Bosons with frustrated hopping on the triangular lattice at fixed chemical potential: moment bootstrap

Each site of the infinite triangular lattice holds any number of bosons, n = b†b. A site has 6 neighbours.
H = Σ_⟨ij⟩ (b_i†b_j + h.c.) + 5 Σ n_i(n_i − 1) − Σ n_i.
Bound e, the lowest energy per site over all particle numbers.

Bounds and proved ranges are rounded outwards (lower ends down, upper ends up). Gaps come from the rounded bounds.

For a first lower bound, dropping (b_i + b_j)†(b_i + b_j) ≥ 0 from every bond leaves 5n(n − 1) − 7n on each site. For n = 0, 1, 2, … this convex function starts 0, −7, −4, 9, so e ≥ −7.

Trial states give the upper bounds −1.72 from a mean-field product with ⟨n⟩ = 0.77 and |⟨b⟩| = 0.71; −1.77 from a product of clusters of 3 sites.

The bootstrap works with the moments of a large periodic lattice's ground state, which stays a ground state when averaged over the space group, complex conjugation and the global phase. Let 1 be a neighbour of site 0, and average over the choices. Then
e = −⟨n⟩ + 5⟨b†²b²⟩ + 6⟨b₀†b₁⟩.
Minimizing this under constraints that the ground state obeys gives a lower bound. For any operators O, the matrix ⟨O†O′⟩ is positive (positivity), and ⟨[H, O]⟩ = 0 (stationarity). As no O can lower the energy, the matrix G(O, O′) = ½⟨O†[H, O′] + O′†[H, O]⟩ is positive too (stability). For example,
G(b, b) = ⟨n⟩ − 10⟨b†²b²⟩ − 6⟨b₀†b₁⟩
G(b†, b†) = −1 + 19⟨n⟩ + 10⟨b†²b²⟩ + 6⟨b₀†b₁⟩
G(n, n) = −6⟨b₀†b₁⟩
G(b², b²) = −8⟨b†²b²⟩ − 20⟨b†³b³⟩ − 12⟨b₀†²b₀b₁⟩
G(b†b², b†b²) = −9⟨b†²b²⟩ − 29⟨b†³b³⟩ − 10⟨b†⁴b⁴⟩ − 12⟨b₀†²b₀b₁⟩ − 6⟨b₀†³b₀²b₁⟩
G(b†², b†²) = 16 + 152⟨n⟩ + 128⟨b†²b²⟩ + 20⟨b†³b³⟩ + 24⟨b₀†b₁⟩ + 12⟨b₀†²b₀b₁⟩
G(b, b†b²) = −9⟨b†²b²⟩ − 10⟨b†³b³⟩ − 6⟨b₀†²b₀b₁⟩

The first rung is positivity for the operators 1, b₀², b₀³, and b, b† and n on site 0 and its 6 neighbours. Later rungs add stationarity and stability, which grow with the moments in use, and these groups of operators with their adjoints (not counting any that the first rung has):
hops (12 operators): b_i†b_j, n_j on bonds at site 0
far (24 operators): b within two steps
cubics (62 operators): b_i, n_i b_i, n_i b_j, b_i†b_j² on the hops' bonds
pairs (25 operators): b_i², b_i b_j there
quartics (37 operators): b_i†²b_i², b_i†²b_i b_j, n_i n_j there
integers: ⟨O†(n₀ − m)(n₀ − m − 1)O′⟩ is positive, for m = 0…3 and O of degree 2 or less
Each dual certificate is checked in interval arithmetic. Its residual is controlled by a priori bounds ⟨b†ᵏbᵏ⟩ ≤ 1.7, 1.2, 1.2, 1.2, … for k = 1, 2, …, which follow from G(bᵏ, bᵏ) ≥ 0.

Each row keeps the earlier constraints. Where there was a choice, the first column shows the gap that each candidate would leave, and the best was taken. Gaps to −1.77 are relative to the size of the best trial state's hopping energy, which is 1.50.
gap if added | added | moments | largest matrix | e ≥ | gap | seconds (other candidates excluded)
– | first rung | 9 | 8 | −4.01 | 149% | 0.02
– | stationarity and stability | 14 | 8 | −4.01 | 149% | 0.02
hops 76%, far 149%, cubics 49%, pairs 149%, quartics 149%, integers 149% | cubics | 65 | 38 | −2.51 | 49% | 0.08
hops 46%, far 43%, pairs 47%, quartics 48%, integers 41% | integers | 98 | 38 | −2.38 | 41% | 0.2
hops 41%, far 35%, pairs 41%, quartics 41% | far | 131 | 50 | −2.30 | 35% | 0.2
hops 35%, pairs 34%, quartics 35% | pairs | 161 | 50 | −2.28 | 34% | 0.8
hops 34%*, quartics 33% | quartics | 192 | 50 | −2.26 | 33% | 0.4
– | hops | 527 | 57 | −2.23 | 31% | 2
The last rung has 51 stationarity equations. Its gap is 67% without stability, 45% without cubics, 37% without far, 34%* without quartics, 33% without hops, 33% without integers and still 31% without stationarity or without pairs. An asterisk means that the solver stalled short of the optimum, and the entry is the best that was certified with those constraints or some of them.

Some optimal moments of the first and last rungs follow. They are uncertified, and quantities at an optimum use their unrounded values. Extremizing a moment on the last rung, with the energy held below the best trial state's, proves a range for it. A dash marks a first-rung moment that isn't in e.
moment | first rung | last rung | proved range
⟨n⟩ | 1.00 | 0.85 | 0.59 to 1.05
⟨b†²b²⟩ | 0.00 | 0.09 | 0.01 to 0.19
⟨b₀†b₁⟩ | −0.50 | −0.31 | −0.35 to −0.17
⟨n₀n₁⟩ | – | 0.69 | 0.25 to 1.08
⟨b†³b³⟩ | – | 0.008 | −0.001 to 0.029
At the last optimum, G(b, b†b²)² ≤ G(b, b) G(b†b², b†b²) reads 0.239² ≤ 1.76 × 0.380. The bounds leave open whether the density is exactly 1. In all, −2.23 ≤ e ≤ −1.77. Fitted to the last rung's moments, the operator A ≈ b₀ + 1.8n₀b₀ + 0.49 Σ_j b_j − 0.072n₀ Σ_j b_j + 0.24 Σ_j n_j b_j has ⟨A†A⟩ = 0.0025 before rounding, against 0.85 for its first term alone, so its square is a nearly tight constraint.

With stationarity, stability, cubics, integers and far added, at other chemical potentials:
coefficient of Σ n | e ≥ | trial state's e | ⟨n⟩
3/2 | −0.58 | −0.28 | 0.22 to 0.74
−7/2 | −4.83 | −4.04 | 0.81 to 1.26
−6 | −7.79 | −6.81 | 0.96 to 1.57